CO¹³⁺ at a bond length of 0.25: from a local energy fitted at a few configurations to a proof

An electron moves around two fixed nuclei on the z axis: A, of charge 8, at z = −0.125, and B, of charge 6, at z = 0.125. Its distances are a from A and b from B. E is the ground-state energy. In atomic units, without the constant Coulomb energy between A and B,
  H = −∇²/2 + V, with V = −8/a − 6/b.
A large variational calculation gives E ≈ −58.4606 (computed), and the continuum starts at 0. The task is to prove a lower bound without a basis set.

The configurations are |a − b| ≤ 0.25 ≤ a + b. Let c = (a² + b² − 0.0625)/(2ab), the cosine of the angle between the directions to A and B. The lowest state is unique and has no nodes, so it is a function of a and b. With Δ = ∇²,
  |∇a|² = 1, |∇b|² = 1, ∇a·∇b = c, Δa = 2/a, Δb = 2/b.

The local energy of φ = exp(−S) is
  W = Hφ/φ = V + ΔS/2 − |∇S|²/2.
For any state ψ of this form, integration by parts gives ⟨ψ|H − W|ψ⟩ = ∫|∇ψ − ψ∇φ/φ|²/2 ≥ 0, so E ≥ inf W (Barta's inequality). Here S must be finite inside the region. It may have cusps, but no kink across a surface, which would add a delta function to W. It is easy to choose the coefficients that maximize the lowest W on a sample of configurations, but that proves nothing, since the optimum tends to push W down wherever it is not sampled. So minimize W numerically to find a counterexample, a simple configuration where W is lower, add it to the sample, and optimize again. The coefficients are rounded one at a time, optimizing the rest again. Rounding can lower W a little. The final bound is a round number just below inf W, and its gap to E comes from the printed numbers. Where W can diverge, the constraint is that its leading coefficient is not negative. Limits are for ε → 0⁺.

Take S = αa + βb + γ(a − b)² + δ(a − b)³ + η ln(a + b), for which
  ∂S/∂a = α + 2γ(a − b) + 3δ(a − b)² + η/(a + b),
  ∂S/∂b = β − 2γ(a − b) − 3δ(a − b)² + η/(a + b),
  ΔS = 2α/a + 4γ(a − b)/a + 6δ(a − b)²/a + 2β/b − 4γ(a − b)/b − 6δ(a − b)²/b + 4γ + 12δ(a − b) − 4γc − 12δc(a − b) + 2η/(a(a + b)) + 2η/(b(a + b)) − 2η/(a + b)² − 2ηc/(a + b)².
The last three terms of S were picked by scanning about 40 simple ones, with constants sized from the variational wave function. That scan already optimized S over all configurations, and proved E ≥ −59.07 with
  S = 6.51a + 3.92b − 4.9(a − b)² − 2.7(a − b)³ − 0.1 ln(a + b).
Here the coefficients are found again from a sample, and the known optimum's gap to E sets how finely to round, and when to stop.

Begin with a sample of typical configurations, drawn at random from the variational wave function and moved to the nearest points of a coarse grid:
  a = 0.15, b = 0.2 (on the side of A): W ≈ −83.33 + 6.667α + 5β + 1.833γ − 0.2875δ + 25.17η − (0.7071α − 0.07071γ + 0.005303δ + 2.02η)² − (0.7071β + 0.07071γ − 0.005303δ + 2.02η)²
  a = 0.22, b = 0.07 (on the side of B): W ≈ −122.1 + 4.545α + 14.29β − 0.3247γ + 0.5114δ + 56.6η − (0.7071α − 0.2112β + 0.2755γ + 0.06199δ + 1.71η)² − (0.6748β − 0.2024γ − 0.04555δ + 2.327η)²
  a = 0.11, b = 0.34 (on the side of A): W ≈ −90.37 + 9.091α + 2.941β − 2.572γ + 0.7989δ + 17.5η − (0.7071α + 0.6164β − 0.04175γ + 0.0144δ + 2.941η)² − (0.3466β + 0.1594γ − 0.055δ + 0.7701η)²
  a = 0.44, b = 0.21 (on the side of B): W ≈ −46.75 + 2.273α + 4.762β − 1.041γ − 0.3233δ + 6.212η − (0.7071α + 0.6704β + 0.0169γ + 0.005829δ + 2.119η)² − (0.2249β − 0.1035γ − 0.0357δ + 0.3461η)²
  a = 0.17, b = 0.12 (on the side of B): W ≈ −97.06 + 5.882α + 8.333β + 2.696γ + 0.4228δ + 42.72η − (0.7071α − 0.3328β + 0.104γ + 0.007799δ + 1.291η)² − (0.6239β − 0.06239γ − 0.004679δ + 2.151η)²
  a = 0.12, b = 0.17 (on the side of A): W ≈ −101.96 + 8.3333α + 5.8824β + 2.6961γ − 0.42279δ + 42.725η − (0.70711α − 0.33276β − 0.10399γ + 0.007799δ + 1.2909η)² − (0.62392β + 0.062392γ − 0.0046794δ + 2.1514η)²

Round 1. The best coefficients for the sample are about η = −0.078, δ = 8.3, γ = −1.82, β = 3.736 and α = 5.55, and the lowest W in it is then −57.58. That is above the computed E, so W must be lower somewhere else.
A counterexample is a = 0.25 + ε, b = ε (at B), where
  εW → β − γ/2 − 3δ/16 + 4η − 6.
With these coefficients that is −3.2, so W → −∞. Add it to the sample.

Round 2. The best coefficients for the sample are about η = −0.21, δ = −1.6, γ = −4.58, β = 4.25 and α = 6.58, and the lowest W in it is then −58.24. That is above the computed E, so W must be lower somewhere else.
A counterexample is a = ε, b = 0.25 + ε (at A), where
  εW → α − γ/2 + 3δ/16 + 4η − 8.
With these coefficients that is −0.27, so W → −∞. Add it to the sample.

Round 3. The best coefficients for the sample are about η = −0.14, δ = −1.3, γ = −4.61, β = 4.024 and α = 6.51, and the lowest W in it is then −58.24. That is above the computed E, so W must be lower somewhere else.
A counterexample is a = 0.01, b = 0.24 (between A and B, on the side of A), where
  W ≈ −825 + 100α + 4.1667β − 40.083γ + 12.449δ + 416.67η − (0.70711α − 0.70711β − 0.65054γ + 0.22444δ)².
With these coefficients that is −66.90. Add it to the sample.

Round 4. The best coefficients for the sample are about η = −0.114, δ = −1.1, γ = −4.61, β = 3.948 and α = 6.474, and the lowest W in it is then −58.25. That is above the computed E, so W must be lower somewhere else.
A counterexample is a = 0.05, b = 0.2 (between A and B, on the side of A), where
  W ≈ −190 + 20α + 5β − 0.5γ − 0.7875δ + 100η − (0.7071α − 0.7071β − 0.4243γ + 0.09546δ)².
With these coefficients that is −62.24. Add it to the sample.

Round 5. The best coefficients for the sample are about η = −0.062, δ = −1.24, γ = −4.54, β = 3.75 and α = 6.48, and the lowest W in it is then −58.58.
A counterexample is a = 0.245, b = 0.005 (between A and B, on the side of B), where
  W ≈ −1232.65 + 4.08163α + 200β − 90.0408γ − 30.9747δ + 816.327η − (0.707107α − 0.707107β + 0.678823γ + 0.244376δ)².
With these coefficients that is −61.74. Add it to the sample.

Round 6. The best coefficients for the sample are about η = −0.064, δ = −1.3, γ = −4.56, β = 3.76 and α = 6.485, and the lowest W in it is then −58.57.
A counterexample is a = 0.3, b = 0.09 (on the side of B), where
  W ≈ −93.3 + 3.33α + 11.1β − 2.59γ − 0.6δ + 26.1η − (0.707α + 0.466β + 0.101γ + 0.0319δ + 3.01η)² − (0.532β − 0.223γ − 0.0703δ + 1.36η)².
With these coefficients that is −60.02. Add it to the sample.

Round 7. The best coefficients for the sample are about η = −0.095, δ = −2.13, γ = −4.82, β = 3.88 and α = 6.573, and the lowest W in it is then −58.59.
A counterexample is a = 0.16, b = 0.31 (on the side of A), where
  W ≈ −69.355 + 6.25α + 3.2258β − 0.10081γ − 0.15877δ + 12.933η − (0.70711α + 0.42198β − 0.085537γ + 0.019246δ + 2.4023η)² − (0.56739β + 0.17022γ − 0.038299δ + 1.2072η)².
With these coefficients that is −59.30. Add it to the sample.

Round 8. The best coefficients for the sample are about η = −0.1, δ = −2.8, γ = −4.87, β = 3.91 and α = 6.503, and the lowest W in it is then −58.94.
A counterexample is a = 0.195, b = 0.055 (between A and B, on the side of B), where
  W ≈ −150.12 + 5.1282α + 18.182β + 0.34499γ + 0.91245δ + 93.24η − (0.70711α − 0.70711β + 0.39598γ + 0.083156δ)².
With these coefficients that is −59.34. Add it to the sample.

Round 9. The best coefficients for the sample are about η = −0.085, δ = −2.6, γ = −4.82, β = 3.86 and α = 6.45, and the lowest W in it is then −58.95.
A counterexample is a = 0.1, b = 0.3 (on the side of A), where
  W ≈ −100 + 10α + 3.333β − 1.917γ + 0.35δ + 23.18η − (0.7071α + 0.4419β − 0.1061γ + 0.03182δ + 2.873η)² − (0.552β + 0.2208γ − 0.06624δ + 1.38η)².
With these coefficients that is −59.15. Add it to the sample.

Round 10. The best coefficients for the sample are about η = −0.094, δ = −2.1, γ = −4.65, β = 3.844 and α = 6.54, and the lowest W in it is then −59.01.
A counterexample is a = 0.21, b = 0.04 (between A and B, on the side of B), where
  W ≈ −188.1 + 4.762α + 25β − 2.881γ + 0.2854δ + 119η − (0.7071α − 0.7071β + 0.4808γ + 0.1226δ)².
With these coefficients that is −59.59. Add it to the sample.

Round 11. The best coefficients for the sample are about η = −0.087, δ = −2.4, γ = −4.8, β = 3.84 and α = 6.494, and the lowest W in it is then −59.01.
A counterexample is a = 0.27, b = 0.12 (on the side of B), where
  W ≈ −79.6 + 3.7α + 8.33β − 0.154γ + 0.243δ + 21.8η − (0.707α + 0.271β + 0.131γ + 0.0295δ + 2.51η)² − (0.653β − 0.196γ − 0.0441δ + 1.68η)².
With these coefficients that is −59.16. Add it to the sample.

Round 12. The best coefficients for the sample are about η = −0.1, δ = −2.4, γ = −4.75, β = 3.897 and α = 6.53, and the lowest W in it is then −59.02.
A counterexample is a = 0.035, b = 0.215 (between A and B, on the side of A), where
  W ≈ −256.478 + 28.5714α + 4.65116β − 4.6113γ + 0.16505δ + 132.89η − (0.707107α − 0.707107β − 0.509117γ + 0.137462δ)².
With these coefficients that is −59.17. Add it to the sample.

Round 13. The best coefficients for the sample are about η = −0.1, δ = −2.6, γ = −4.82, β = 3.91 and α = 6.521, and the lowest W in it is then −59.03.
No configuration is much lower now. With S = 6.521a + 3.91b − 4.82(a − b)² − 2.6(a − b)³ − 0.1 ln(a + b), the inequality W ≥ −59.08, with its denominators cleared, was verified rigorously for all configurations by Bernstein subdivision. That proves E ≥ −59.08, which leaves a gap of 0.62 to the computed E. This bound is worse than the −59.07 that the scan had already proved. Without rounding, the lowest W in the sample could reach −59.02 (computed). So no coefficients can give more than about that, and the rest of the gap needs more terms.